Quantum Max Cut on a graph with 7 vertices and 12 edges

On 7 qubits, hᵢⱼ = (1 − SWAPᵢⱼ)/2 projects on a singlet. Bound the top eigenvalue λ of Σ hᵢⱼ over the 12 edges 1–2, 1–6, 2–3, 2–5, 2–6, 3–4, 3–5, 4–5, 4–6, 5–6, 5–7, 6–7.

Bounds are rounded outwards (lower ones down, upper ones up). Percentages come from the printed bounds, and the share of λ that the matching achieves is rounded down.

Any state's score bounds λ from below. A maximum cut, {1,2,4,7} | {3,5,6}, misses 1–2, 3–5, 5–6, and scores 9/2 as a product state. Singlets on the matching 1–6, 3–4, 5–7 leave 1/4 on the other edges, and score 3 + 9/4 = 5.25.

From above, a star of d edges has Σh ≤ (d+1)/2, so the positive parts of 2⟨h⟩ − 1 form a fractional matching. Its dual, yᵢ + yⱼ ≥ 1 with y = 1/2 on every vertex, gives λ ≤ (12 + 3.5)/2 = 7.75.

Squares of Hermitian operators are nonnegative, and expand by h² = h and {hᵢⱼ, hᵢₖ} = (hᵢⱼ + hᵢₖ − hⱼₖ)/2.
  (2 − (h₃₄ + h₄₅ + h₄₆))² = 4 − 2(h₃₄ + h₄₅ + h₄₆) − 0.5(h₃₅ + h₃₆ + h₅₆), weight 3
  (3 − 2(h₁₂ + h₁₆ + h₂₆))² = 9 − 6(h₁₂ + h₁₆ + h₂₆), weight 1
  (3 − 2(h₂₃ + h₂₅ + h₃₅))² = 9 − 6(h₂₃ + h₂₅ + h₃₅), weight 1
  (3 − 2(h₅₆ + h₅₇ + h₆₇))² = 9 − 6(h₅₆ + h₅₇ + h₆₇), weight 1
The weighted sum is ≥ 0, with constant 3×4 + 9 + 9 + 9 = 39. Dropping non-edges, each coefficient of −h should reach 6:
  1–2: 6
  1–6: 6
  2–3: 6
  2–5: 6
  2–6: 6
  3–4: 3×2 = 6
  3–5: 3×0.5 + 6 = 7.5
  4–5: 3×2 = 6
  4–6: 3×2 = 6
  5–6: 3×0.5 + 6 = 7.5
  5–7: 6
  6–7: 6
So λ ≤ 39/6 = 6.5.

Diagonalization certifies 6.08597 ≤ λ ≤ 6.08598. Measured from the lower end, the stars are 27% off and these squares 6.8%. At level k of a hierarchy, a semidefinite program finds the best sum of squares of degree-k polynomials in Paulis or swaps:
  Pauli level 1 (21 moments): λ ≤ 7.9398, 30% off
  swap level 1 (126 moments): λ ≤ 6.1855, 1.6% off
  Pauli level 2 (126 moments): λ ≤ 6.1152, 0.48% off
  swap level 2 (231 moments, 1 s): λ ≤ 6.08598, <0.001% off

Uncertified ⟨h⟩ at swap level 1 (in brackets, the top eigenstate): 0.51 (0.34) on 1–2, 0.48 (0.49) on 1–6, 0.69 (0.77) on 2–3, 0.57 (0.58) on 2–5, 0.42 (0.50) on 2–6, 0.71 (0.69) on 3–4, 0.16 (0.05) on 3–5, 0.54 (0.62) on 4–5, 0.62 (0.59) on 4–6, 0.09 (0.06) on 5–6, 0.73 (0.72) on 5–7, 0.66 (0.69) on 6–7. The relaxation puts 7.627 on the 21 pairs within {1…7}, where a total spin ≥ 1/2 allows (7 − 1)(7 + 3)/8 = 7.5. That constraint alone gives 6.1533, closing 32% of the gap.

Total spin 7/2 scores 0. For each lower total spin S, the top eigenvalue, and its bound from swap level 1 with ⟨hS²⟩ = S(S+1)⟨h⟩ imposed:
  S = 5/2, irrep [6,1], dimension 7 − 1 = 6: 3.156; bound 3.157
  S = 3/2, irrep [5,2], dimension 21 − 7 = 14: 5.182; bound 5.201
  S = 1/2, irrep [4,3], dimension 35 − 21 = 14: 6.086; bound 6.133
Only S = 1/2 has a bound reaching λ.

By the printed squares alone, the matching achieves 5.25/6.5 ≥ 80.7% of λ.